3-state Potts model on the square bilayer, with J₁, J₁′, J₂′ and J₃

The infinite square bilayer consists of the integer points (x, y, z) with z = 0 or 1, with metric R² = x² + y² + z². Each site has one of 3 colours s, and H = Σ J δ(sᵢ, sⱼ), counting each pair once, with couplings labelled by symmetry class.

class | R² | example | pairs per site
1 | 1 | (0,0,0) to (1,0,0), Δz = 0 | 2
1′ | 1 | (0,0,0) to (0,0,1), Δz = ±1 | 1/2
2′ | 2 | (0,0,0) to (1,1,0), Δz = 0 | 2
3 | 3 | (0,0,0) to (1,1,1) | 2

Bound the ground-state energy per site, E₀, for (J₁, J₁′, J₂′, J₃) = (−3, 2, 2, 1), (3, −3, 1, 1), (10, −8, 1, 3) and (6, −5, −1, 3).

With spatial averages P = ⟨δ(sᵢ, sⱼ)⟩, the energy per site is E = 2J₁P₁ + (1/2)J₁′P₁′ + 2J₂′P₂′ + 2J₃P₃. An inequality that holds in every state of a small cluster can be averaged over all the cluster's symmetry images. That makes it a linear constraint on these moments in any configuration, periodic or not. Below, a, b, c, … are the values on a cluster's sites, in order, and brackets give the classes of their pairs. Each step adds a constraint that the last optimum violates, and minimizes E again. The steps were picked from a wider search, with the final certificate known.

For (−3, 2, 2, 1), E = −6P₁ + P₁′ + 4P₂′ + 2P₃. Term by term, E ≥ −6 at the moments (P₁, P₁′, P₂′, P₃) = (1, 0, 0, 0).
On the right triangle a (0,0,0), b (1,0,0), c (0,1,0) [ab, ac in class 1; bc in 2′], weights −1, 1, 1 give ⟨Σ N²⟩ = 3 − 4P₁ + 2P₂′ ≥ 1, or L₁ = 1 − 2P₁ + P₂′ ≥ 0. Here N is the total weight of the sites of one colour, and 3 integers with a given sum have the least Σ N² when as equal as possible. It was −1 at the last optimum; now linear programming gives E ≥ −3 at (1/2, 0, 0, 0).
On the rectangle a (0,0,0), b (1,1,0), c (0,0,1), d (1,1,1) [ac, bd in 1′; ab, cd in 2′; ad, bc in 3], unit weights give ⟨Σ N²⟩ = 4 + 4P₁′ + 4P₂′ + 4P₃ ≥ 4+1+1, or L₂ = −1 + 2P₁′ + 2P₂′ + 2P₃ ≥ 0. It was −1; now E ≥ −5/2 at (3/4, 0, 1/2, 0).
The certificate is E + 5/2 = 3L₁ + (1/2)L₂ + P₃, in which no term is negative. From above, a search of periodic cells suggests colour 1 at (0,0,0); colour 2 at (0,0,1); otherwise colour 3, with periods (1,0,0), (0,2,0) (4-site cell). Per cell 4 of 8, 1 of 2, 0 of 8 and 0 of 8 pairs are alike, and the moments are (1/2, 1/2, 0, 0), so E₀ = −5/2.
Relative to the ordering energy (a uniformly random configuration’s energy minus this one’s), 1/3 + 5/2 = 17/6, the gap went 124%, 18%, 0, and dropping one constraint reopens it to 106% (L₁) or 18% (L₂). The simpler choice of colour 1 where z ≡ 1 mod 2; otherwise colour 2 (2-site cell) has moments (1, 0, 1, 0), so the certificate's nonzero term is L₂ = 1, and it lies (1/2)·1 = 1/2 above the lower bound.

For (3, −3, 1, 1), E = 6P₁ − (3/2)P₁′ + 2P₂′ + 2P₃. With L₁ and L₂, E ≥ −3/2 at (0, 1, 0, 0).
On the square a (0,0,0), b (1,0,0), c (0,1,0), d (1,1,0) [ab, ac, bd, cd in 1; ad, bc in 2′], unit weights give ⟨Σ N²⟩ = 4 + 8P₁ + 4P₂′ ≥ 4+1+1, or L₃ = −1 + 4P₁ + 2P₂′ ≥ 0. It was −1; now E ≥ −1/2 at (0, 1, 1/2, 0).
On (0,0,0), (1,1,0), (0,0,1) [ac in 1′; ab in 2′; bc in 3], weights −1, 1, 1 give ⟨Σ N²⟩ = 3 − 2P₁′ − 2P₂′ + 2P₃ ≥ 1, or L₄ = 1 − P₁′ − P₂′ + P₃ ≥ 0. It was −1/2; now E ≥ 0 at (1/4, 1, 0, 0).
The certificate is E = (3/2)L₃ + L₄ + (1/2)(1 − P₁′) + P₃. Take colour 1 at (0,0,0), (0,0,1); colour 2 at (1,0,0), (1,0,1); otherwise colour 3, with periods (2,0,0), (0,2,0) (8-site cell). Per cell 4 of 16, 4 of 4, 0 of 16 and 0 of 16 pairs are alike, which matches the optimum, so E₀ = 0.
Relative to the ordering energy, 17/6, the gap went 53%, 18%, 0, and dropping one constraint reopens it to 53% (L₃) or 18% (L₄). For general couplings the multipliers are J₁/2 on L₃, J₁ − 2J₂′ on L₄, (4J₂′ − 2J₁ − J₁′)/2 on (1 − P₁′) and 2J₂′ + 2J₃ − J₁ on P₃. Varying J₃ alone, the proof holds for J₃ ≥ 1/2.

For (10, −8, 1, 3), E = 20P₁ − 4P₁′ + 2P₂′ + 6P₃. With L₁ to L₄, E ≥ −1 at (0, 1/2, 1/2, 0).
On a (0,0,0), b (1,0,0), c (0,1,0), d (1,1,0), e (0,0,1), f (1,0,1), with [ab] for δ(a, b), add these lines, whose means follow the arrows:
  2([ab] + [cd] + [ef]) + [ac] + [bd] → 8P₁
  −2([ae] + [bf]) → −4P₁′
  −([ad] + [bc]) → −2P₂′
  3([cf] + [de]) → 6P₃
  [ce] + [df] − ([af] + [be]) → 0, in a further class 2, with R² = 2
Over 3⁶ states the least sum is −2, so L₅ = 1 + 4P₁ − 2P₁′ − P₂′ + 3P₃ ≥ 0. It was −1/2; now E ≥ 0 at (0, 1, 1/2, 1/2).
The certificate is E = 2L₃ + 2L₅ + 4P₁. Take colour 1 at (0,0,0), (0,0,1); colour 2 at (1,0,0), (0,1,0), (1,1,1); otherwise colour 3, with periods (2,0,0), (0,2,0) (8-site cell). Per cell 0 of 16, 1 of 4, 8 of 16 and 0 of 16 pairs are alike, and the moments are (0, 1/4, 1/2, 0), so E₀ = 0.
Relative to the ordering energy, 8, the gap went 13%, 0, and dropping one constraint reopens it to 25% (L₃) or 13% (L₅). The simpler choice of colour 1 where x + y + z ≡ 0 mod 2; otherwise colour 2 (4-site cell) has moments (0, 0, 1, 0), so the certificate's nonzero term is L₃ = 1, and it lies 2·1 = 2 above the lower bound.

For (6, −5, −1, 3), E = 12P₁ − (5/2)P₁′ − 2P₂′ + 6P₃. With L₁ to L₅, E ≥ −2 at (0, 0, 1, 0).
The certificate is E + 2 = (3/2)L₄ + (1/2)L₅ + 10P₁ + 3P₃. Take colour 1 where x + y + z ≡ 0 mod 2; otherwise colour 2 (4-site cell). Per cell 0 of 8, 0 of 2, 8 of 8 and 0 of 8 pairs are alike, which matches the optimum, so E₀ = −2.
Relative to the ordering energy, 9/2 + 2 = 13/2, dropping one constraint reopens the gap to 3.8% (L₅). Dropping just L₄ costs nothing. As P₂′ = 1 − 2L₄ + L₅ − 4P₁ − P₃, and P₂′ ≤ 1 always, any configuration within ε of E₀ has 1 − (4/3)ε ≤ P₂′ ≤ 1.

The searches whose results were kept took 0.2 s.